12 bosons with linear and harmonic forces in 3D

In the 3D continuum (ħ = 1), 12 bosons have H = Σ pᵢ²/2 + Σ (rᵢⱼ + rᵢⱼ²/10), with 66 pairs. Bound the lowest energy E at zero total momentum.

Final and intermediate bounds are rounded outwards (lower ones down, upper ones up), with their coefficients rounded in the safe direction. Gaps come from the printed numbers.

1. Hall and Post's identity. At zero total momentum Σ pᵢ² = Σ (pᵢ − pⱼ)²/12, so H is 1/6 of a sum over pairs of h = −∇² + 6r + 0.6r².

2. A Coulomb envelope. Positive powers of r are convex in 1/r, so they lie above their tangents, and −∇² − g/r ≥ −g²/(2ℓ + 2)² at angular momentum ℓ.
Touching at r = 0.67, h ≥ −∇² + 8.84802 − 3.0543156/r ≥ 8.84802 − 3.0543156²/4 ≥ 6.515.
So E ≥ 11·6.515 ≥ 71.66.

3. Local energies. If φu > 0 and Q = r(h − ε)(φu)/φ ≥ 0, then h ≥ ε at that angular momentum, by Barta's inequality. The polynomial u is the series solution of Q = 0, cut off and rounded down.
ε = 7.7, φ = exp(−2r − 0.3r²): Q = −ru″ − (2 − 4r − 1.2r²)u′ + (4 − 9.9r + 3.6r² + 0.24r³)u.
Then u = 1 + 2r gives Q ≥ 6.1r − 13.8r² + 7.44r³ + 0.48r⁴ ≥ r(r − 0.857)²(8.262 + 0.48r), term by term.
ε = 8.03, φ = exp(−2.5r − 0.3r²): Q = −ru″ − (2 − 5r − 1.2r²)u′ + (5 − 12.48r + 3r² + 0.24r³)u.
Then u = 1 + 2.5r + 2.086r² gives Q ≥ 0.004r + 6.09r² − 13.287r³ + 6.858r⁴ + 0.50064r⁵ ≥ r²(r − 0.884)²(7.743 + 0.50064r), term by term.
ε = 8.11, φ = exp(−3r − 0.3r²): Q = −ru″ − (2 − 6r − 1.2r²)u′ + (6 − 15.31r + 2.4r² + 0.24r³)u.
Then u = 1 + 3r + 3.44r² + 1.83r³ gives Q ≥ 0.05r + 0.03r² + 6.949r³ − 12.46r⁴ + 5.217r⁵ + 0.4392r⁶ ≥ r³(r − 1.06)²(6.148 + 0.4392r), term by term.
ε = 8.18, φ = exp(−3.3r − 0.3r²): Q = −ru″ − (2 − 6.6r − 1.2r²)u′ + (6.6 − 17.27r + 2.04r² + 0.24r³)u.
Then u = 1 + 3.3r + 4.381r² + 2.979r³ + 1.023r⁴ gives Q ≥ 0.004r + 0.0048r² + 0.01213r³ + 2.7653r⁴ − 5.6283r⁵ + 2.8018r⁶ + 0.24552r⁷ ≥ r⁴(r − 0.90)²(3.24 + 0.24552r), term by term.
The first polynomial gives E ≥ 11·7.7 = 84.7, and the last E ≥ 11·8.18 = 89.98.

4. A trial state. With all 12 in exp(−r²/2), the relative motion has the oscillator energy 33/2, half of it kinetic, and Σ⟨rᵢⱼ⟩ = 66·2√(2/π) ≤ 105.33 and Σ⟨rᵢⱼ²⟩ = 66·3 = 198.

5. The upper bound. Stretching that state by t gives ⟨H⟩ ≤ 33/(4t²) + 105.33t + 19.8t². At t = 0.51, E ≤ 90.59.

Result: 89.98 ≤ E ≤ 90.59. Relative to the trial state's kinetic energy, (33/4)/0.51² ≈ 31.7, the gaps are 59.7% (Coulomb envelope), 18.6% (first polynomial) and 1.9% (last polynomial). The pair's numerical solution, which guided each ε, would give 90.39 (uncertified).

Second case. 12 bosons have H = Σ pᵢ²/2 + Σ (rᵢⱼ + rᵢⱼ²), with 66 pairs.

1. Hall and Post's identity. At zero total momentum Σ pᵢ² = Σ (pᵢ − pⱼ)²/12, so H is 1/6 of a sum over pairs of h = −∇² + 6r + 6r².

2. A Coulomb envelope.
Touching at r = 0.54, h ≥ −∇² + 11.7288 − 3.639168/r ≥ 11.7288 − 3.639168²/4 ≥ 8.417.
So E ≥ 11·8.417 ≥ 92.58.

3. Local energies.
ε = 10.9, φ = exp(−1.5r − 0.97r²): Q = −ru″ − (2 − 3r − 3.88r²)u′ + (3 − 7.33r + 0.18r² + 2.2364r³)u.
Then u = 1 + 1.5r gives Q ≥ 1.67r − 5.00r² + 2.50r³ + 3.35r⁴ ≥ r(r − 0.50)²(5.85 + 3.35r), term by term.
ε = 11.26, φ = exp(−2.2r − 0.97r²): Q = −ru″ − (2 − 4.4r − 3.88r²)u′ + (4.4 − 10.28r − 2.536r² + 2.2364r³)u.
Then u = 1 + 2.2r + 1.513r² gives Q ≥ 0.002r + 3.3556r² − 7.1556r³ + 1.0831r⁴ + 3.3836r⁵ ≥ r²(r − 0.74)²(6.09 + 3.3836r), term by term.
ε = 11.33, φ = exp(−2.6r − 0.97r²): Q = −ru″ − (2 − 5.2r − 3.88r²)u′ + (5.2 − 12.27r − 4.088r² + 2.2364r³)u.
Then u = 1 + 2.6r + 2.461r² + 1.040r³ gives Q ≥ 0.004r + 0.0096r² + 2.1404r³ − 4.9012r⁴ + 1.2522r⁵ + 2.3258r⁶ ≥ r³(r − 0.68)²(4.41 + 2.3258r), term by term.
ε = 11.368, φ = exp(−3r − 0.97r²): Q = −ru″ − (2 − 6r − 3.88r²)u′ + (6 − 14.548r − 5.64r² + 2.2364r³)u.
Then u = 1 + 3r + 3.575r² + 2.225r³ + 0.7224r⁴ gives Q ≥ 0.002r + 0.006r² + 0.0013r³ + 1.7479r⁴ − 3.8517r⁵ + 0.90165r⁶ + 1.6155r⁷ ≥ r⁴(r − 0.73)²(3.26 + 1.6155r), term by term.
The first polynomial gives E ≥ 11·10.9 = 119.9, and the last E ≥ 11·11.368 ≥ 125.04.

4. A trial state. As in the last case.

5. The upper bound. Stretching that state by t gives ⟨H⟩ ≤ 33/(4t²) + 105.33t + 198t². At t = 0.4, E ≤ 125.38.

Result: 125.04 ≤ E ≤ 125.38. Relative to the trial state's kinetic energy, (33/4)/0.4² ≈ 51.6, the gaps are 63.6% (Coulomb envelope), 10.6% (first polynomial) and 0.66% (last polynomial). The pair's numerical solution would give 125.30 (uncertified).